Free energy of a lattice gas with plaquette interactions

Each site of the infinite square lattice is empty (0) or occupied (1). Every 2×2 block has Boltzmann weight 2 with one particle or four particles; 1 with just a diagonal pair; and is otherwise forbidden. Bound κ = lim Z^(1/N), where Z sums these weights on a rectangle of N sites with free boundaries. The free energy per site is −kT ln κ.

Bounds are rounded outwards (lower ones down, upper ones up). Gaps and percentages come from the printed numbers.

Let λₙ and μₙ be the growth factors of Z per row on an open strip and on a cylinder, with rows of n sites. Building Z column by column instead uses a matrix S that is symmetric, because the weights are mirror symmetric. Rayleigh's principle for S, with half of a strip as trial vector, gives κ^(n−m) ≥ λₙ/λₘ for odd m < n, and tr Sⁿ gives κⁿ ≤ μₙ for even n (Calkin–Wilf).

Each growth factor is the top eigenvalue of a transfer matrix T. Rows equivalent under spatial symmetry form one class. Entry (i, j) sums the weights of all rows of class j that can follow one of class i. Rows that are forbidden, or that nothing can follow, are left out.

Strip of 1, on 0, 1: T = [1 1; 1 1], so λ₁ = 2.
Strip of 2, on 00, 01, 11: T = [0 4 0; 2 1 0; 0 0 2] has the characteristic factor x² − x − 8, so λ₂ = (1 + √33)/2 ≈ 3.3723.
Cylinder of 2, joined both ways round, on 00, 01, 11: T = [0 8 0; 4 1 0; 0 0 4] has the characteristic factor x² − x − 32, so μ₂ = (1 + √129)/2 ≈ 6.1789.
Strip of 3, on 000, 001, 010, 101, 111: T = [0 0 4 4 0; 0 4 2 0 0; 4 4 0 1 0; 4 0 1 0 0; 0 0 0 0 4] has the characteristic factor x³ − 41x − 64, so λ₃ ≈ 7.0744.
Cylinder of 3, on 001, 111: T = [8 0; 0 8], so μ₃ = 8.
Strip of 4, on 0000, 0001, 0010, 0101, 1001, 1111: T = [0 0 0 16 0 0; 0 0 8 4 0 0; 0 8 4 2 4 0; 8 4 2 1 0 0; 0 0 8 0 0 0; 0 0 0 0 0 8] has the characteristic factor x⁴ − 5x³ − 240x² + 544x + 12800, so λ₄ ≈ 14.784.
Cylinder of 4, on 0000, 0001, 0101, 1111: T = [0 0 32 0; 0 16 4 0; 16 8 1 0; 0 0 0 16] has the characteristic factor x³ − 17x² − 528x + 8192, so μ₄ ≈ 25.016.
Strip of 5, on 00000, 00001, 00010, 00100, 00101, 01001, 01010, 10001, 10101, 11111: T = [0 0 0 0 0 0 16 0 16 0; 0 0 0 0 16 0 8 0 0 0; 0 0 16 0 8 8 0 0 4 0; 0 0 0 0 0 16 4 16 0 0; 0 16 8 0 0 4 2 0 0 0; 0 0 8 8 4 4 0 0 0 0; 16 16 0 4 4 0 0 4 1 0; 0 0 0 16 0 0 4 0 0 0; 16 0 8 0 0 0 1 0 0 0; 0 0 0 0 0 0 0 0 0 16], so λ₅ ≈ 31.010.
Strip of 6, on 000000, 000001, 000010, 000100, 000101, 001001, 001010, 010001, 010010, 010101, 100001, 100101, 111111: T = [0 0 0 0 0 0 0 0 0 64 0 0 0; 0 0 0 0 0 0 32 0 0 16 0 0 0; 0 0 0 0 32 0 16 0 0 8 0 16 0; 0 0 0 0 0 0 0 32 16 8 0 16 0; 0 0 32 0 16 0 0 0 8 4 0 0 0; 0 0 0 0 0 16 8 16 8 0 0 0 0; 0 32 16 0 0 8 4 8 0 2 16 4 0; 0 0 0 32 0 16 8 0 0 4 0 0 0; 0 0 0 32 16 16 0 0 0 0 0 8 0; 32 16 8 8 4 0 2 4 0 1 0 0 0; 0 0 0 0 0 0 32 0 0 0 0 0 0; 0 0 16 16 0 0 4 0 4 0 0 0 0; 0 0 0 0 0 0 0 0 0 0 0 0 32], so λ₆ ≈ 64.858.
Cylinder of 6, on 000000, 000001, 000101, 001001, 010101, 111111: T = [0 0 0 0 128 0; 0 0 64 0 16 0; 0 64 16 16 4 0; 0 0 32 32 0 0; 64 48 12 0 1 0; 0 0 0 0 0 64] has the characteristic factor x⁵ − 49x⁴ − 13056x³ + 542208x² + 34209792x − 1073741824, so μ₆ ≈ 102.83.
Cylinder of 8, on 00000000, 00000001, 00000101, 00001001, 00010001, 00010101, 00100101, 01010101, 11111111: T = [0 0 0 0 0 0 0 512 0; 0 0 0 0 0 256 0 64 0; 0 0 256 0 0 64 64 16 0; 0 0 0 0 0 128 128 0 0; 0 0 0 0 256 0 128 16 0; 0 256 64 128 0 32 16 4 0; 0 0 64 128 64 16 48 0 0; 256 256 64 0 32 16 0 1 0; 0 0 0 0 0 0 0 0 256], so μ₈ ≈ 426.75.

Each eigenvalue lies between a Rayleigh quotient and the largest ratio (Tv)ᵢ/vᵢ of a positive vector (Collatz–Wielandt), and what follows uses those enclosures unrounded, or the exact values. The table skips some odd n, takes the best m, and gives the least gap so far in ln κ over the estimated entropy, Δ ≈ 0.13 per site.
n | m | κ ≥ | κ ≤ | gap/Δ | time
2 | 1 | 1.6861 | 2.4858 | 299% | <0.01 s
3 | 1 | 1.8807 | – | 215% | <0.01 s
4 | 3 | 2.0897 | 2.2365 | 52% | <0.01 s
5 | 3 | 2.0936 | – | 51% | <0.01 s
6 | 3 | 2.0929 | 2.1645 | 26% | <0.01 s
8 | 5 | 2.0937 | 2.1320 | 14% | <0.01 s
10 | 5 | 2.0941 | 2.1147 | 7.5% | <0.01 s
12 | 7 | 2.0944 | 2.1052 | 4.0% | 0.04 s
14 | 9 | 2.0946 | 2.1002 | 2.1% | 0.2 s
15 | 13 | 2.0948 | – | 2.0% | 0.1 s
16 | 11 | 2.0947 | 2.0977 | 1.1% | 1 s

Parity matters here: λ₃/λ₂ = 2.09780 exceeds κ and μ₃^(1/3) = 2.000 is below κ.

Altogether 2.0948 ≤ κ ≤ 2.0977, so 0.7394 ≤ ln κ ≤ 0.7409. Averaging each interaction independently, like Pauling, gives κ ≈ 2 × 3/4 = 1.5000, whose logarithm lies 257% of Δ below the lower bound.